Is FBCl⁺ linear or bent?

Let ρ be the departure of the F–B–Cl angle of FBCl⁺ from 180°, in radians, and model the bend as motion in a whole plane with radius ρ. In cm⁻¹,

H = −3.81∇² + V, V = 9977ρ² + 1497ρ⁴.

V was fitted to CCSD(T)/def2-TZVPP energies along a relaxed scan to ρ = 0.8 (rms error under 0.5 cm⁻¹), and K = 3.81 comes from the mass-weighted length of that path's inner part; the rounded numbers define H. Its levels E(n, ℓ) have n radial nodes and angular momentum ℓ. Bound γ = 1 − 4[E(0,1) − E(0,0)]/[E(1,0) − E(0,0)], which is −1 for a harmonic linear molecule and +1 for a rigidly bent one. All claims are about this model, not about experiment.

Bounds, including derived ones, are rounded outwards (lower ones down, upper ones up). Slacks come from the printed numbers.

V is lowest at 180°, with harmonic quantum 2√(3.81·9977) = 389.9. Put t = ρ². The uncertainty relation in sector ℓ is ⟨−∇²⟩⟨t⟩ ≥ (ℓ + 1)², so a line under V(t) gives a bound. V exceeds its tangent at t = b by 1497(t − b)². For ℓ = 0, b = 0.02 gives −0.599 + 2√(3.81·10036.88), so E(0,0) ≥ 390.50. For ℓ = 1, b = 0.04 gives −2.40 + 4√(3.81·10096.76), so E(0,1) ≥ 782.1. For ℓ = 2, b = 0.06 gives −5.39 + 6√(3.81·10156.64), so E(0,2) ≥ 1174.9.

From above, the radial function ρ^p exp(−kt) has ⟨tʲ⟩ = (p + 1)…(p + j)/(2k)ʲ and kinetic energy 2Kk(1 + ℓ²/p), or 2Kk at ℓ = 0. For ℓ = 0, p = 0 and k = 25.7 give kinetic energy 195.83400 and ⟨V⟩ = 194.10506 + 1.13325, so E(0,0) ≤ 391.0724. For ℓ = 1, p = 1 and k = 25.8 give kinetic energy 393.19200 and ⟨V⟩ = 386.70543 + 3.37345, so E(0,1) ≤ 783.2709. For ℓ = 2, p = 2 and k = 25.9 give kinetic energy 592.07400 and ⟨V⟩ = 577.81853 + 6.69489, so E(0,2) ≤ 1176.5875.

Barta's bound, the least local energy Hψ/ψ of a nodeless radial function, can follow the shape of V. The function exp(−27.159t)(1 + 1.25t)^1.2 has local energy

(391.043 + 977.981t + 535.371t² + 1767.19t³ + 2339.06t⁴)/(1 + 1.25t)²,

which dips to 391.0432 at t = 0 and 391.0343 at t = 0.024. The table gives its minimum, checked by Sturm's theorem, and each bound's slack, which is its distance to the opposite bound in the last row of the final table, relative to the zero-point energy 391.1.

ℓ | Barta's function | bound | slack | slack of the tangent | slack from above
0 | exp(−27.159t)(1 + 1.25t)^1.2 | 391.034 | 0.0095% | 0.15% | 0.00032%
1 | ρ exp(−29.1625t)(1 + 0.559t)^6.2 | 783.235 | 0.0086% | 0.30% | 0.00063%
2 | ρ² exp(−29.7185t)(1 + 0.492t)^8.1 | 1176.524 | 0.015% | 0.43% | 0.0013%

E(1,0) has a node, so Barta's bound does not reach it. Write V = −14.085273 + 10267.418ρ² + 1497(ρ² − 0.097)², and replace the square of R = ρ² − 0.097 by RPR ≤ R², where P projects on N states of the oscillator in front, as Bazley and Fox do. That lowers every level and leaves a finite matrix. With Ritz values from above, in N + 1 states:

N | E(0,0) | E(0,1) | E(0,2) | E(1,0) | γ | time
1 | [390.52, 391.08] | [782.1, 783.3] | [1174.9, 1176.6] | [1173.1, 1177.8] | [−1.010, −0.986] | 10 ms
2 | [391.07108, 391.07114] | [783.26838, 783.26845] | [1176.5823, 1176.5825] | [1175.4, 1177.8] | [−1.0002, −0.9940] | 10 ms
3 | [391.07113, 391.07114] | [783.26843, 783.26845] | [1176.5823, 1176.5825] | [1177.7037, 1177.7039] | [−0.994311, −0.994309] | 10 ms

So in this model FBCl⁺ is close to the linear limit. E(1,0) − E(0,2), which is zero for an oscillator, lies in [1.1212, 1.1216]; first order in 1497ρ⁴ gives 2·1497·3.81/9977 = 1.14.

Gaps and ratios use the printed bounds unless stated. Intermediate decimals and uncertified values are each rounded from full precision. The verdict uses the row N = 3.